Bounding H² instead of H: ten Majorana fermions with seven couplings

The γᵢ are Hermitian, with γᵢγⱼ + γⱼγᵢ = 2δᵢⱼ, and act on 32 states, of both fermion parities. A string is a Hermitian product such as iγ₁γ₂, and squares to 1. Enclose the lowest eigenvalue E₀ of
  (a) H = 2iγ₁γ₃ + 2iγ₂γ₃ + 2iγ₂γ₉ + iγ₆γ₁₀ + 2γ₁γ₅γ₇γ₉ − γ₂γ₃γ₄γ₁₀ − γ₃γ₅γ₇γ₈
  (b) H = 3iγ₁γ₃ − iγ₂γ₃ − 3iγ₂γ₉ − 3iγ₆γ₁₀ − 2γ₁γ₅γ₇γ₉ − γ₂γ₃γ₄γ₁₀ + 3γ₃γ₅γ₇γ₈

Bounds are rounded outwards (lower ones down, upper ones up). Percentages come from the rounded numbers as printed.

(a) A sum Σ aP of mutually anticommuting strings squares to Σ a², so it is at least −√(Σ a²). Splitting the terms into such groups,
  2iγ₁γ₃ + 2iγ₂γ₃ − γ₃γ₅γ₇γ₈ ≥ −√(4 + 4 + 1) = −3
  2iγ₂γ₉ + 2γ₁γ₅γ₇γ₉ ≥ −√(4 + 4) = −2√2
  −γ₂γ₃γ₄γ₁₀ + iγ₆γ₁₀ ≥ −√(1 + 1) = −√2
and E₀ ≥ −3 − 3√2 ≥ −7.2427.

In H², only commuting pairs leave cross terms:
  2(2iγ₁γ₃)(2iγ₂γ₉) = 8γ₁γ₂γ₃γ₉
  2(2iγ₁γ₃)(iγ₆γ₁₀) = −4γ₁γ₃γ₆γ₁₀
  2(2iγ₂γ₃)(iγ₆γ₁₀) = −4γ₂γ₃γ₆γ₁₀
  2(2iγ₂γ₃)(2γ₁γ₅γ₇γ₉) = 8iγ₁γ₂γ₃γ₅γ₇γ₉
  2(2iγ₂γ₃)(−γ₂γ₃γ₄γ₁₀) = 4iγ₄γ₁₀
  2(2iγ₂γ₉)(iγ₆γ₁₀) = 4γ₂γ₆γ₉γ₁₀
  2(2iγ₂γ₉)(−γ₃γ₅γ₇γ₈) = −4iγ₂γ₃γ₅γ₇γ₈γ₉
  2(iγ₆γ₁₀)(2γ₁γ₅γ₇γ₉) = 4iγ₁γ₅γ₆γ₇γ₉γ₁₀
  2(iγ₆γ₁₀)(−γ₃γ₅γ₇γ₈) = −2iγ₃γ₅γ₆γ₇γ₈γ₁₀
  2(2γ₁γ₅γ₇γ₉)(−γ₂γ₃γ₄γ₁₀) = 4γ₁γ₂γ₃γ₄γ₅γ₇γ₉γ₁₀
  2(2γ₁γ₅γ₇γ₉)(−γ₃γ₅γ₇γ₈) = 4γ₁γ₃γ₈γ₉
So H² = 19 + 8γ₁γ₂γ₃γ₉ − 4γ₁γ₃γ₆γ₁₀ − 4γ₂γ₃γ₆γ₁₀ + 8iγ₁γ₂γ₃γ₅γ₇γ₉ + 4iγ₄γ₁₀ + 4γ₂γ₆γ₉γ₁₀ − 4iγ₂γ₃γ₅γ₇γ₈γ₉ + 4iγ₁γ₅γ₆γ₇γ₉γ₁₀ − 2iγ₃γ₅γ₆γ₇γ₈γ₁₀ + 4γ₁γ₂γ₃γ₄γ₅γ₇γ₉γ₁₀ + 4γ₁γ₃γ₈γ₉.

Grouping again,
  8γ₁γ₂γ₃γ₉ + 4γ₁γ₃γ₈γ₉ − 4iγ₂γ₃γ₅γ₇γ₈γ₉ ≤ √(64 + 16 + 16) = 4√6
  8iγ₁γ₂γ₃γ₅γ₇γ₉ − 2iγ₃γ₅γ₆γ₇γ₈γ₁₀ ≤ √(64 + 4) = 2√17
  4iγ₄γ₁₀ − 4γ₁γ₃γ₆γ₁₀ − 4γ₂γ₃γ₆γ₁₀ ≤ √(16 + 16 + 16) = 4√3
  4γ₂γ₆γ₉γ₁₀ + 4γ₁γ₂γ₃γ₄γ₅γ₇γ₉γ₁₀ + 4iγ₁γ₅γ₆γ₇γ₉γ₁₀ ≤ √(16 + 16 + 16) = 4√3
Thus H² ≤ 19 + 8√3 + 4√6 + 2√17 and E₀ ≥ −7.1345.

For an upper bound, start from the uniform mixture with iγ₂γ₃ = γ₁γ₅γ₇γ₉ = −1, iγ₄γ₁₀ = 1. With c = cos θ and s = sin θ, U = exp(iθG/2) has U†PU = cP + i·sPG if P anticommutes with G. Apply U in turn for
  G = γ₂γ₃γ₄γ₆, c₁ = 21/29, s₁ = −20/29
  G = iγ₁γ₂, c₂ = 12/13, s₂ = −5/13
  G = iγ₃γ₉, c₃ = 12/13, s₃ = 5/13
  G = γ₂γ₅γ₇γ₈, c₄ = 24/25, s₄ = 7/25
Only products of the fixed strings have nonzero means in the starting state, so ⟨iγ₁γ₃⟩ = s₂c₃ = −60/169, ⟨iγ₂γ₃⟩ = −c₂c₃c₄ = −3456/4225, ⟨iγ₂γ₉⟩ = −c₂s₃c₄ = −288/845, ⟨iγ₆γ₁₀⟩ = s₁ = −20/29, ⟨γ₁γ₅γ₇γ₉⟩ = −c₂c₃ = −144/169, ⟨γ₂γ₃γ₄γ₁₀⟩ = c₁c₂c₃c₄ = 72576/122525, ⟨γ₃γ₅γ₇γ₈⟩ = c₂c₃s₄ = 1008/4225. This gives ⟨H⟩ = 2·(−60/169) + 2·(−3456/4225) + 2·(−288/845) − 20/29 + 2·(−144/169) − 72576/122525 − 1008/4225 ≤ −6.2524.

Hence −7.1345 ≤ E₀ ≤ −6.2524, a gap of 14% of the trial energy's depth below the spectrum's mean (at 0). Numerically (uncertified) E₀ ≈ −7.0723, so the upper bound has 93% of the slack.

(b) Grouping the terms,
  3iγ₁γ₃ − iγ₂γ₃ + 3γ₃γ₅γ₇γ₈ ≥ −√(9 + 1 + 9) = −√19
  −3iγ₂γ₉ − 2γ₁γ₅γ₇γ₉ ≥ −√(9 + 4) = −√13
  −γ₂γ₃γ₄γ₁₀ − 3iγ₆γ₁₀ ≥ −√(1 + 9) = −√10
and E₀ ≥ −√10 − √13 − √19 ≥ −11.1268.

The cross terms are
  2(3iγ₁γ₃)(−3iγ₂γ₉) = −18γ₁γ₂γ₃γ₉
  2(3iγ₁γ₃)(−3iγ₆γ₁₀) = 18γ₁γ₃γ₆γ₁₀
  2(−iγ₂γ₃)(−3iγ₆γ₁₀) = −6γ₂γ₃γ₆γ₁₀
  2(−iγ₂γ₃)(−2γ₁γ₅γ₇γ₉) = 4iγ₁γ₂γ₃γ₅γ₇γ₉
  2(−iγ₂γ₃)(−γ₂γ₃γ₄γ₁₀) = −2iγ₄γ₁₀
  2(−3iγ₂γ₉)(−3iγ₆γ₁₀) = 18γ₂γ₆γ₉γ₁₀
  2(−3iγ₂γ₉)(3γ₃γ₅γ₇γ₈) = −18iγ₂γ₃γ₅γ₇γ₈γ₉
  2(−3iγ₆γ₁₀)(−2γ₁γ₅γ₇γ₉) = 12iγ₁γ₅γ₆γ₇γ₉γ₁₀
  2(−3iγ₆γ₁₀)(3γ₃γ₅γ₇γ₈) = −18iγ₃γ₅γ₆γ₇γ₈γ₁₀
  2(−2γ₁γ₅γ₇γ₉)(−γ₂γ₃γ₄γ₁₀) = −4γ₁γ₂γ₃γ₄γ₅γ₇γ₉γ₁₀
  2(−2γ₁γ₅γ₇γ₉)(3γ₃γ₅γ₇γ₈) = 12γ₁γ₃γ₈γ₉
So H² = 42 − 18γ₁γ₂γ₃γ₉ + 18γ₁γ₃γ₆γ₁₀ − 6γ₂γ₃γ₆γ₁₀ + 4iγ₁γ₂γ₃γ₅γ₇γ₉ − 2iγ₄γ₁₀ + 18γ₂γ₆γ₉γ₁₀ − 18iγ₂γ₃γ₅γ₇γ₈γ₉ + 12iγ₁γ₅γ₆γ₇γ₉γ₁₀ − 18iγ₃γ₅γ₆γ₇γ₈γ₁₀ − 4γ₁γ₂γ₃γ₄γ₅γ₇γ₉γ₁₀ + 12γ₁γ₃γ₈γ₉.

Grouping again,
  −18γ₁γ₂γ₃γ₉ + 12γ₁γ₃γ₈γ₉ − 18iγ₂γ₃γ₅γ₇γ₈γ₉ ≤ √(324 + 144 + 324) = 6√22
  −2iγ₄γ₁₀ + 18γ₁γ₃γ₆γ₁₀ − 6γ₂γ₃γ₆γ₁₀ − 18iγ₃γ₅γ₆γ₇γ₈γ₁₀ ≤ √(4 + 324 + 36 + 324) = 4√43
  18γ₂γ₆γ₉γ₁₀ − 4γ₁γ₂γ₃γ₄γ₅γ₇γ₉γ₁₀ + 12iγ₁γ₅γ₆γ₇γ₉γ₁₀ ≤ √(324 + 16 + 144) = 22
  4iγ₁γ₂γ₃γ₅γ₇γ₉ ≤ 4
Thus H² ≤ 68 + 6√22 + 4√43 and E₀ ≥ −11.0622.

For an upper bound, start from the uniform mixture with iγ₁γ₃ = −1, iγ₂γ₉ = iγ₆γ₁₀ = 1. Apply U in turn for
  G = γ₁γ₅γ₇γ₈, c₁ = 21/29, s₁ = −20/29
  G = γ₁γ₂γ₅γ₇, c₂ = 12/13, s₂ = −5/13
Then ⟨iγ₁γ₃⟩ = −c₁c₂ = −252/377, ⟨iγ₂γ₃⟩ = ⟨γ₂γ₃γ₄γ₁₀⟩ = 0, ⟨iγ₂γ₉⟩ = c₂ = 12/13, ⟨iγ₆γ₁₀⟩ = 1, ⟨γ₁γ₅γ₇γ₉⟩ = −s₂ = 5/13, ⟨γ₃γ₅γ₇γ₈⟩ = s₁ = −20/29. This gives ⟨H⟩ = 3·(−252/377) − 3·(12/13) − 3 − 2·(5/13) + 3·(−20/29) = −4001/377 ≤ −10.6127.

Hence −11.0622 ≤ E₀ ≤ −10.6127, a gap of 4.2% of the trial energy's depth below the spectrum's mean (at 0). Numerically E₀ ≈ −10.9884, so the upper bound has 84% of the slack.